Heat-bath dynamics of an Ising chain with second-neighbour coupling

Each site of an infinite chain has a spin + or −. A configuration's weight has a factor 1/3 for each pair of equal neighbours, 2/3 for each equal pair at distance 2 and 2 for each + spin. At rate 1 each site is redrawn given all the others. Bound the generator's gap Δ in equilibrium.

All bounds are rounded outwards (lower ones down, upper ones up), and net rates are rounded down. The percentage width comes from the printed bounds, as does the percentage after “at least”, which is rounded down.

Minus the generator is H = Σhᵢ, with projectors hᵢ = 1 − (conditional average over site i). In each context, with a dot for that site, the odds of +:− are
8:81 in ++·++
2:9 in ++·+− −+·++
8:9 in ++·−+ +−·++
2:1 in ++·−− +−·+− −+·−+ −−·++
8:1 in +−·−+
18:1 in +−·−− −−·−+
1:2 in −+·+−
9:2 in −+·−− −−·+−
81:2 in −−·−−

Path coupling gives Δ ≥ κ if a one-site difference between two copies always heals faster, by κ, than it spreads. It spreads to a neighbour at the difference of that neighbour's two flip rates. The worst contexts, one for each net rate:
context | healing rate | spreading rates at offsets −2,−1,1,2 | net
+++−·++−+ | 1 | 10/51, 576/1513, 16/33, 10/51 | −0.258
−++−·−++− | 1 | 5/33, 16/33, 16/33, 5/33 | −3/11
++−−·++−+ | 1 | 10/51, 64/153, 16/33, 10/51 | −0.296
+++−·−++− | 1 | 10/51, 16/33, 16/33, 5/33 | −178/561
+++−·−+++ | 1 | 10/51, 16/33, 16/33, 10/51 | −203/561
So it fails.

On 2 free sites (in parentheses) between fixed ones, the slowest blocks of H are
++(++,+−,−+,−−)++: [[2754,−1377,−1377,0], [−136,937,0,−801], [−136,0,937,−801], [0,−712,−712,1424]]/1513, eigenvalues 0, 0.619, 1.38, 2
++(++,+−,−+,−−)+− (and 1 more with this spectrum): [[1692/979,−9/11,−81/89,0], [−2/11,133/187,0,−9/17], [−8/89,0,113/267,−1/3], [0,−8/17,−2/3,58/51]], characteristic polynomial x(x − 2)(16643x² − 33286x + 13571), eigenvalues 0, 0.570, 1.43, 2
++(++,+−,−+,−−)−+ (and 3 more with this spectrum): [[2268,−891,−1377,0], [−792,1353,0,−561], [−306,0,493,−187], [0,−1122,−1496,2618]]/1683, characteristic polynomial x(x − 2)(5049x² − 10098x + 4025), eigenvalues 0, 0.550, 1.45, 2
−+(++,+−,−+,−−)+−: [[54,−27,−27,0], [−6,17,0,−11], [−6,0,17,−11], [0,−22,−22,44]]/33, eigenvalues 0, 17/33, 49/33, 2

On 3 free sites, the slowest blocks of H are
++(+++,++−,+−+,+−−,−++,−+−,−−+,−−−)++: eigenvalues 0, 0.464, 0.850, 1.49, 1.68, …
++(+++,++−,+−+,+−−,−++,−+−,−−+,−−−)+− (and 1 more with this spectrum): eigenvalues 0, 0.460, 0.854, 1.46, 1.68, …
+−(+++,++−,+−+,+−−,−++,−+−,−−+,−−−)+− (and 1 more with this spectrum): [[405/187,−9/11,−9/11,0,−9/17,0,0,0], [−2/11,28/33,0,−1/3,0,−1/3,0,0], [−2/11,0,62/99,−1/3,0,0,−1/9,0], [0,−2/3,−2/3,79/57,0,0,0,−1/19], [−8/17,0,0,0,25/17,−2/3,−1/3,0], [0,−2/3,0,0,−1/3,20/19,0,−1/19], [0,0,−8/9,0,−2/3,0,172/99,−2/11], [0,0,0,−18/19,0,−18/19,−9/11,567/209]], eigenvalues 0, 0.474, 0.859, 1.50, 1.66, …
+−(+++,++−,+−+,+−−,−++,−+−,−−+,−−−)−+: eigenvalues 0, 0.508, 0.826, 1.57, 1.73, …
−+(+++,++−,+−+,+−−,−++,−+−,−−+,−−−)+−: eigenvalues 0, 0.449, 28/33, 1.45, 1.70, …
−+(+++,++−,+−+,+−−,−++,−+−,−−+,−−−)−− (and 1 more with this spectrum): eigenvalues 0, 0.492, 0.894, 1.54, 1.62, …

A short certificate, checked exactly, is M = 0.5{h₁,h₂} + 0.5{h₂,h₃} + {h₁,h₃} + ΣᵢΣ_P aᵢ(P) Pᵢ ≥ 0, where h = ΣP, with one projector P for each context:
context | a₁, a₂, a₃ | 1 − Σa
++·++ | 0.17, 0.28, 0.17 | 0.38
++·+− | 0.1, 0.34, 0.18 | 0.38
++·−+ | 0.14, 0.2, 0.28 | 0.38
++·−− | 0.3, 0.1, 0.22 | 0.38
+−·++ | 0.28, 0.2, 0.14 | 0.38
+−·+− | 0.12, 0.31, 0.19 | 0.38
+−·−+ | 0, 0.62, 0 | 0.38
+−·−− | 0.1, 0.5, 0.02 | 0.38
−+·++ | 0.19, 0.34, 0.09 | 0.38
−+·+− | 0.1, 0.4, 0.12 | 0.38
−+·−+ | 0.2, 0.31, 0.11 | 0.38
−+·−− | 0.6, 0, 0.02 | 0.38
−−·++ | 0.2, 0.1, 0.32 | 0.38
−−·+− | 0.05, 0, 0.57 | 0.38
−−·−+ | 0, 0.5, 0.12 | 0.38
−−·−− | 0.35, −0.1, 0.37 | 0.38
The anticommutators have total weight 1 at each distance up to 2, as in H², and farther terms commute and have products ≥ 0. So the translates of M add up to at most H² − 0.38H, and Δ ≥ 0.38.

The transfer matrix on ++, +−, −+, −− is [[4,9,0,0], [0,0,12,3], [6,6,0,0], [0,0,18,2]]/9. From 729x⁴ − 486x³ − 576x² − 540x − 100 = 0 its top eigenvalue is 1.534, with left vector (1, 1.362, 1.635, 0.3460) and right (1, 1.090, 0.9081, 1.384). Unrounded, these give P(+++) = 0.0651, P(++−) = 0.1597, P(+−+) = 0.2417, P(+−−) = 0.0921, P(−++) = 0.1597, P(−+−) = 0.1740, P(−−+) = 0.0921, P(−−−) = 0.0156.

Upper bounds. A test function Σₓe^(ikx)uₓ gives Δ ≤ f/S, its Dirichlet form over its variance, per site. Below, [w] is 1 where the string w occurs and 0 elsewhere. For u = spin at k = 2π/3, f sums probability × rate × |change|² over one direction of each move that contributes: ++(−→+)++ 0.0553 × 8/89 × 4; ++(−→+)+− 0.0603 × 2/11 × 4; ++(−→+)−+ 0.0377 × 8/17 × 4; ++(−→+)−− 0.00638 × 2/3 × 4; −+(−→+)++ 0.0603 × 2/11 × 4; −+(−→+)+− 0.0657 × 1/3 × 4; −+(−→+)−+ 0.0411 × 2/3 × 4; −+(−→+)−− 0.00696 × 9/11 × 4; +−(−→+)++ 0.0377 × 8/17 × 4; +−(−→+)+− 0.0411 × 2/3 × 4; +−(−→+)−+ 0.0114 × 8/9 × 4; +−(−→+)−− 0.00193 × 18/19 × 4; −−(−→+)++ 0.00638 × 2/3 × 4; −−(−→+)+− 0.00696 × 9/11 × 4; −−(−→+)−+ 0.00193 × 18/19 × 4; −−(−→+)−− 0.000327 × 81/83 × 4. S is the Fourier sum of the covariances at all distances, and both come from unrounded values. The best few distinct bounds from each length of string, with k the best multiple of π/2 or π/3 for each u:
u | mean | covariance at distance 0, 1, … | k | S | f | Δ ≤
spin | 0.117 | 0.986, −0.349, −0.0209 | 2π/3 | 1.53 | 0.692 | 0.453
[++] | 0.225 | 0.174, 0.0146, −0.0317 | 2π/3 | 0.2146 | 0.1589 | 0.741
[+−] | 0.334 | 0.222, −0.111, 0.0146 | π | 0.4367 | 0.2832 | 0.649
[+−+] | 0.242 | 0.183, −0.0584, 0.0329 | π | 0.3458 | 0.1832 | 0.530
[−+−] | 0.174 | 0.144, −0.0303, 0.0354 | π | 0.283 | 0.190 | 0.672
[−++−] | 0.113 | 0.101, −0.0129, −0.0129, 0.0150 | 2π/3 | 0.1638 | 0.1250 | 0.764
Optimizing u on 3, 4, 5, 7, 9 sites (4, 8, 16, 64, 256 parameters, 0.9 s) gives Δ ≤ 0.4230, 0.42180, 0.42169, 0.42166, 0.42166 at k = 3π/4.

Lower bounds. Let εₘ be the least nonzero level of m consecutive terms with the worst fixed boundary. Terms more than 2 apart commute, so their products are ≥ 0, and ‖h‖ ≤ 1. Squaring the block and adding its translates, as Knabe did, then gives Δ ≥ (mεₘ − 2²)/(m − 2), which no length below makes positive. More flexibly, a semidefinite program makes Σᵢⱼhᵢhⱼ/(m − |i − j|) − γΣhᵢ/m + Y⊗1 − 1⊗Y ≥ 0 on the block, where Y acts on the excited states of m − 1 terms, within each class of strings that they connect. Over all translates Y cancels and only distant products are missing, so H² ≥ γH and Δ ≥ γ.
m | largest matrix | εₘ ≥ | that boundary | unknowns in Y | γ | seconds
3 | 8 | 0.4488 | −+…+− | 96 | 0.407 | 0.09
4 | 16 | 0.4396 | −+…+− | 448 | 0.4186 | 0.2
5 | 32 | 0.4416 | −+…−− | 1920 | 0.42097 | 3
6 | 64 | 0.4414 | −+…+− | – | not run | 0.04
7 | 128 | 0.4331 | −+…+− | – | not run | 0.1
8 | 256 | 0.4325 | −+…+− | – | not run | 0.5

What mattered at m = 5. Each version of that inequality is limited by a worst block state (uncertified), whose products at distance 0, 1, … add up to about the best γ, in units of its energy. With Y = 0 it has 20, 30, <1, 30, 20% of its energy on successive terms, whereas Y forces equal shares.
version | % of its energy in the leading contexts | products by distance | γ
Y = 0 | +−·+−: 18, −+·−+: 18, −+·+−: 11, ++·−+: 10, the rest: 43 | 1.000, −0.557, −0.137, 0.001, ≈0 | 0.308
no products beyond distance 2 | +−·+−: 14, −+·−+: 14, ++·−+: 13, +−·++: 13, the rest: 47 (100% in all before rounding) | 1.000, −0.580, −0.005 | 0.4155
full | +−·+−: 14, −+·−+: 14, ++·−+: 12, +−·++: 12, the rest: 48 | 1.000, −0.582, 0.0001, 0.002, 0.0002 | 0.42097

So 0.42097 ≤ Δ ≤ 0.42166, a width of 0.16% of the upper bound. The level ε₈ exceeds Δ by at least 2.5%.